Casimir bounds for a Heisenberg magnet on a graph of seven sites and eleven bonds

Site i has spin sᵢ and spin vector Sᵢ (ħ = 1). Enclose the lowest eigenvalue E₀ of
  (a) H = 2S₁·S₂ + 2S₁·S₃ + 3S₂·S₃ + S₂·S₄ + S₃·S₅ + S₃·S₆ + 2S₃·S₇ + S₄·S₅ + S₄·S₆ + 3S₅·S₇ + 3S₆·S₇, with spin 3/2 on sites 1 and 7; 2 on sites 2, 3, 4, 5 and 6
  (b) H = S₁·S₂ + S₁·S₃ + S₂·S₃ + S₂·S₄ + S₃·S₅ + S₃·S₆ + S₃·S₇ + S₄·S₅ + S₄·S₆ + S₅·S₇ + S₆·S₇, with all spins 1/2

Bounds are rounded outwards (lower ones down, upper ones up). Percentages come from the rounded numbers as printed.

(a) Giving each term its own lowest eigenvalue, E₀ ≥ −102. Larger blocks can do better, and the addition of angular momenta solves some of them.

If the spins of two groups of sites add up to p ≥ q, the scalar product of their spin vectors is at least −q(p + 1). Allowing stars (a site with some of its neighbours), write H as the sum of the left sides in
  (1/2)S₁·(S₂ + S₃) ≥ −(1/2)·(3/2)·5 = −15/4
  (1/2)S₂·(S₁ + S₃) ≥ −(1/2)·2·(9/2) = −9/2
  S₂·(S₁ + S₃ + S₄) ≥ −2·(13/2) = −13
  (1/2)S₃·(S₁ + S₂ + S₇) ≥ −(1/2)·2·6 = −6
  S₃·(S₁ + S₂ + S₅ + S₆ + S₇) ≥ −2·10 = −20
  S₄·(S₅ + S₆) ≥ −2·5 = −10
  (5/2)S₇·(S₅ + S₆) ≥ −(5/2)·(3/2)·5 = −75/4
  (1/2)S₇·(S₃ + S₅ + S₆) ≥ −(1/2)·(3/2)·7 = −21/4
The shared terms add up: 1/2 + 1/2 + 1 = 2 for S₁·S₂, S₁·S₃; 1/2 + 1 + 1/2 + 1 = 3 for S₂·S₃; 1/2 + 1 + 1/2 = 2 for S₃·S₇; 5/2 + 1/2 = 3 for S₅·S₇, S₆·S₇. So E₀ ≥ −325/4 = −81.25.

Over all pairs of a group with total spin S, Σ Sᵢ·Sⱼ = [S(S+1) − Σ sᵢ(sᵢ+1)]/2. Allowing fully connected groups, write H as the sum of the left sides in
  S₂·S₃ ≥ −2·3 = −6
  S₄·(S₂ + S₅ + S₆) ≥ −2·7 = −14
  2S₇·(S₅ + S₆) ≥ −2·(3/2)·5 = −15
  2[S₁·S₂ + S₁·S₃ + S₂·S₃] ≥ 2(3/4 − 15/4 − 2·6)/2 = −15
  S₃·S₅ + S₃·S₇ + S₅·S₇ ≥ (3/4 − 2·6 − 15/4)/2 = −15/2
  S₃·S₆ + S₃·S₇ + S₆·S₇ ≥ −15/2
Here 1 + 2 = 3 for S₂·S₃; 2 + 1 = 3 for S₅·S₇, S₆·S₇; 1 + 1 = 2 for S₃·S₇. So E₀ ≥ −65. Allowing bipartite blocks (two groups with every bond between them) gains nothing.

For an upper bound, take the state with
  S₂ and S₃ + S₄ (spin 4) coupled to spin 2 down, with scalar product −10 and ⟨S₂ᶻ⟩ = 4/3, ⟨S₃ᶻ⟩ = ⟨S₄ᶻ⟩ = −5/3
  S₇ and S₅ + S₆ (spin 4) coupled to spin 5/2 up, with scalar product −15/2 and ⟨S₅ᶻ⟩ = ⟨S₆ᶻ⟩ = 25/14, ⟨S₇ᶻ⟩ = −15/14
  S₁ᶻ = 3/2
In a group of sites at its largest spin p, Sᵢ acts as sᵢ/p times the group's spin, and an inner bond gives sᵢsⱼ. The moments follow from a rule: if spins p and q are coupled to total spin S with Sᶻ = S, the first has the mean z component [S(S+1) + p(p+1) − q(q+1)]/(2S + 2). A bond between separate factors of the state gives ⟨Sᵢᶻ⟩⟨Sⱼᶻ⟩. This gives ⟨H⟩ = 2·(3/2)·(4/3) + 2·(3/2)·(−5/3) + 3·(−5) − 5 + (−5/3)·(25/14) + (−5/3)·(25/14) + 2·(−5/3)·(−15/14) + (−5/3)·(25/14) + (−5/3)·(25/14) + 3·(−15/4) + 3·(−15/4) = −311/6 ≤ −51.8333.

Hence −65 ≤ E₀ ≤ −51.8333, a gap of 25% of the trial energy's depth below the spectrum's mean (at 0).

(b) Term by term, E₀ ≥ −33/4.

Allowing stars, write H as the sum of the left sides in
  (1/2)S₁·(S₂ + S₃) ≥ −(1/2)·(1/2)·2 = −1/2
  (1/2)S₂·(S₁ + S₃ + S₄) ≥ −(1/2)·(1/2)·(5/2) = −5/8
  (1/2)S₃·(S₁ + S₂ + S₅ + S₆ + S₇) ≥ −(1/2)·(1/2)·(7/2) = −7/8
  (1/2)S₄·(S₂ + S₅ + S₆) ≥ −5/8
  (1/2)S₅·(S₃ + S₄ + S₇) ≥ −5/8
  (1/2)S₆·(S₃ + S₄ + S₇) ≥ −5/8
  (1/2)S₇·(S₃ + S₅ + S₆) ≥ −5/8
Here 1/2 + 1/2 = 1 for S₁·S₂, S₁·S₃, S₂·S₃, S₂·S₄, S₃·S₅, S₃·S₆, S₃·S₇, S₄·S₅, S₄·S₆, S₅·S₇, S₆·S₇. So E₀ ≥ −9/2 = −4.5.

Allowing fully connected groups, write H as the sum of the left sides in
  (1/4)S₂·(S₁ + S₄) ≥ −(1/4)·(1/2)·2 = −1/4
  (1/4)S₃·(S₁ + S₂ + S₅ + S₆) ≥ −(1/4)·(1/2)·3 = −3/8
  (3/4)S₄·(S₂ + S₅ + S₆) ≥ −(3/4)·(1/2)·(5/2) = −15/16
  (1/4)S₅·(S₃ + S₄ + S₇) ≥ −(1/4)·(1/2)·(5/2) = −5/16
  (1/4)S₆·(S₃ + S₄ + S₇) ≥ −5/16
  (1/4)S₇·(S₅ + S₆) ≥ −1/4
  (3/4)[S₁·S₂ + S₁·S₃ + S₂·S₃] ≥ (3/4)(3/4 − 3·(3/4))/2 = −9/16
  (1/2)[S₃·S₅ + S₃·S₇ + S₅·S₇] ≥ (1/2)(3/4 − 3·(3/4))/2 = −3/8
  (1/2)[S₃·S₆ + S₃·S₇ + S₆·S₇] ≥ −3/8
Here 1/4 + 3/4 = 1 for S₁·S₂, S₂·S₄, S₁·S₃, S₂·S₃; 1/4 + 1/4 + 1/2 = 1 for S₃·S₅, S₃·S₆, S₅·S₇, S₆·S₇; 3/4 + 1/4 = 1 for S₄·S₅, S₄·S₆; 1/2 + 1/2 = 1 for S₃·S₇. So E₀ ≥ −15/4 = −3.75. Allowing bipartite blocks gains nothing.

For an upper bound, take the state with
  S₂ + S₅ + S₆ (spin 3/2) and S₃ + S₄ + S₇ (spin 3/2) coupled to spin 0, with scalar product −15/4
  S₁ᶻ = 1/2
This gives ⟨H⟩ = −5/12 − 5/12 − 5/12 − 5/12 + 1/4 − 5/12 − 5/12 − 5/12 − 5/12 = −37/12 ≤ −3.0833.

Hence −3.75 ≤ E₀ ≤ −3.0833, a gap of 22% of the trial energy's depth below the spectrum's mean (at 0). Numerically (uncertified) E₀ ≈ −3.2822, so the lower bound has 70% of the slack.